Freezing one spin at a time: a lower bound for an acyclic C₁₂H₁₄ dianion in the Hubbard model

The neutral parent is C₁₂H₁₄, with the SMILES C=CC=CC(=C)C(C=C)=CC=C. Its 12 carbons, numbered in that order, have one π orbital each, and the 11 bonds are 1–2–3–4–5–6, 7–8–9, 10–11–12, 5–7 and 7–10. The Hamiltonian is H = −t Σ hᵢⱼ + U Σ nᵢ↑nᵢ↓, where hᵢⱼ = Σσ (c†ᵢσ cⱼσ + h.c.) hops along a bond. Here t = 1 and U = 2, so energies are in units of t.

We bound E₀, the lowest energy of this finite lattice model with 14 π electrons, from below using only 12×12 matrices.

Bounds are rounded outwards (lower ones down, upper ones up), unless marked “about”. Gaps and percentages come from the printed numbers.

The Hückel levels are ±2.167, ±1.678, ±1.343, ±1.136, ±0.525 and ±0.344, so 14 free electrons close a shell below a gap of 0.181. Minimizing the one-body part and the interaction separately gives about −9.70. From above, the best determinant found, with Sᶻ = 1, gives −5.637 and a Lanczos vector of spin 0 over 627,264 determinants gives E₀ ≤ −6.307, a correlation energy of 0.670.

Every multiplet has a state with seven electrons of each spin. Write H = H↑ + H↓, where H↑ has the up spins' one-body terms and half of the interaction. The down electrons don't move in H↑ (a Falicov–Kimball model), so its minimum is found by freezing them on seven atoms, raising those by 1, and filling the lowest seven levels. H↓ has the same minimum. There are 792 patterns, and all were bounded in interval arithmetic in 0.07 s. These are the lowest eight and the highest two. A bond is cut if just one of its ends holds a frozen electron.

frozen on | equivalent patterns | bonds cut | moving electrons there | energy ≥
{1, 2, 3, 4, 5, 8, 11} | 1 | 6 | 3.00 | −3.5381
{2, 3, 4, 5, 7, 8, 11} | 1 | 6 | 2.97 | −3.5237
{2, 4, 5, 7, 8, 9, 11} | 1 | 7 | 2.97 | −3.5216
{1, 2, 3, 5, 7, 8, 11} | 1 | 7 | 2.97 | −3.5185
{1, 3, 4, 5, 7, 8, 11} | 1 | 7 | 3.01 | −3.4896
{2, 5, 7, 8, 10, 11, 12} | 1 | 5 | 2.95 | −3.4873
{1, 2, 4, 5, 7, 8, 11} | 1 | 7 | 3.06 | −3.4733
{2, 5, 7, 8, 9, 10, 11} | 1 | 5 | 3.01 | −3.4707
{1, 3, 6, 9, 10, 11, 12} | 1 | 6 | 3.52 | −2.9220
{1, 3, 4, 6, 9, 10, 12} | 1 | 8 | 3.54 | −2.9136

With {1, 2, 3, 4, 5, 8, 11} frozen, the filled levels are −1.772, −0.969, −0.755, −0.519, −0.304, 0.278 and 0.504, and the next is 1.302. Before rounding, the filled levels add up to the table's first energy, so E₀ ≥ 2×(−3.5381) = −7.0762. That closes 77% of the distance from −9.70 to the upper bound and leaves 115% of the correlation energy.

Nothing yet makes the frozen and the moving electrons share one density, as the two spins do at Sᶻ = 0 in any multiplet. Adding Σ wᵢ(nᵢ↑ − nᵢ↓) to H↑ and subtracting it from H↓ leaves H unchanged, and keeps the halves mirror images. A moving electron now pays wᵢ and a frozen one −wᵢ. The table gives densities per spin and atom for the pattern above, each rounded on its own, and tuned values of w, with w₁ = 0.

atom | frozen | moving | trial state | w
1 | 1 | 0.45 | 0.57 | 0
2 | 1 | 0.50 | 0.54 | −0.1
3 | 1 | 0.44 | 0.58 | −0.07
4 | 1 | 0.53 | 0.57 | −0.06
5 | 1 | 0.38 | 0.56 | −0.12
6 | 0 | 0.84 | 0.66 | 0.04
7 | 0 | 0.73 | 0.59 | −0.07
8 | 1 | 0.34 | 0.55 | −0.1
9 | 0 | 0.81 | 0.59 | −0.01
10 | 0 | 0.79 | 0.61 | −0.03
11 | 1 | 0.36 | 0.56 | −0.1
12 | 0 | 0.84 | 0.61 | 0

lowest patterns now | bonds cut | filled levels' sum ≥ | Σw over the pattern | energy ≥
{3, 6, 7, 9, 10, 11, 12} | 6 | −3.5769 | −0.24 | −3.3369
{3, 5, 6, 7, 9, 10, 12} | 7 | −3.5960 | −0.26 | −3.3360
{1, 2, 3, 4, 6, 8, 10} | 6 | −3.6529 | −0.32 | −3.3329
{3, 6, 7, 8, 9, 10, 12} | 6 | −3.5723 | −0.24 | −3.3323
{1, 3, 4, 6, 8, 9, 10} | 7 | −3.5622 | −0.23 | −3.3322
{1, 2, 3, 4, 6, 7, 11} | 7 | −3.6912 | −0.36 | −3.3312

So E₀ ≥ 2×(−3.3369) = −6.6738, and the gap shrinks by 52%, to 55% of the correlation energy. For other U and electron numbers N the same steps give:

U | N | a lowest pattern at w = 0 | bonds cut | E₀ ≥ | with tuned w | E₀ ≤ (determinant)
−4 | 14 | {2, 4, 6, 7, 9, 10, 12} | 10 | −35.056 | −34.816 | −32.794
0.5 | 14 | {1, 2, 3, 4, 5, 8, 11} | 6 | −11.905 | −11.739 | −11.626
4 | 14 | {2, 3, 4, 5, 7, 8, 11} | 6 | −1.576 | −0.978 | 1.235
8 | 14 | {2, 3, 4, 5, 7, 8, 11} | 6 | 7.811 | 8.503 | 11.315
16 | 14 | {2, 3, 4, 5, 7, 8, 10} | 4 | 24.536 | 25.215 | 27.969
2 | 12 | {2, 4, 6, 7, 9, 11} | 11 | −9.962 | −9.962 | −8.539
2 | 16 | {2, 3, 4, 5, 7, 8, 10, 11} | 4 | −3.385 | −2.695 | −1.842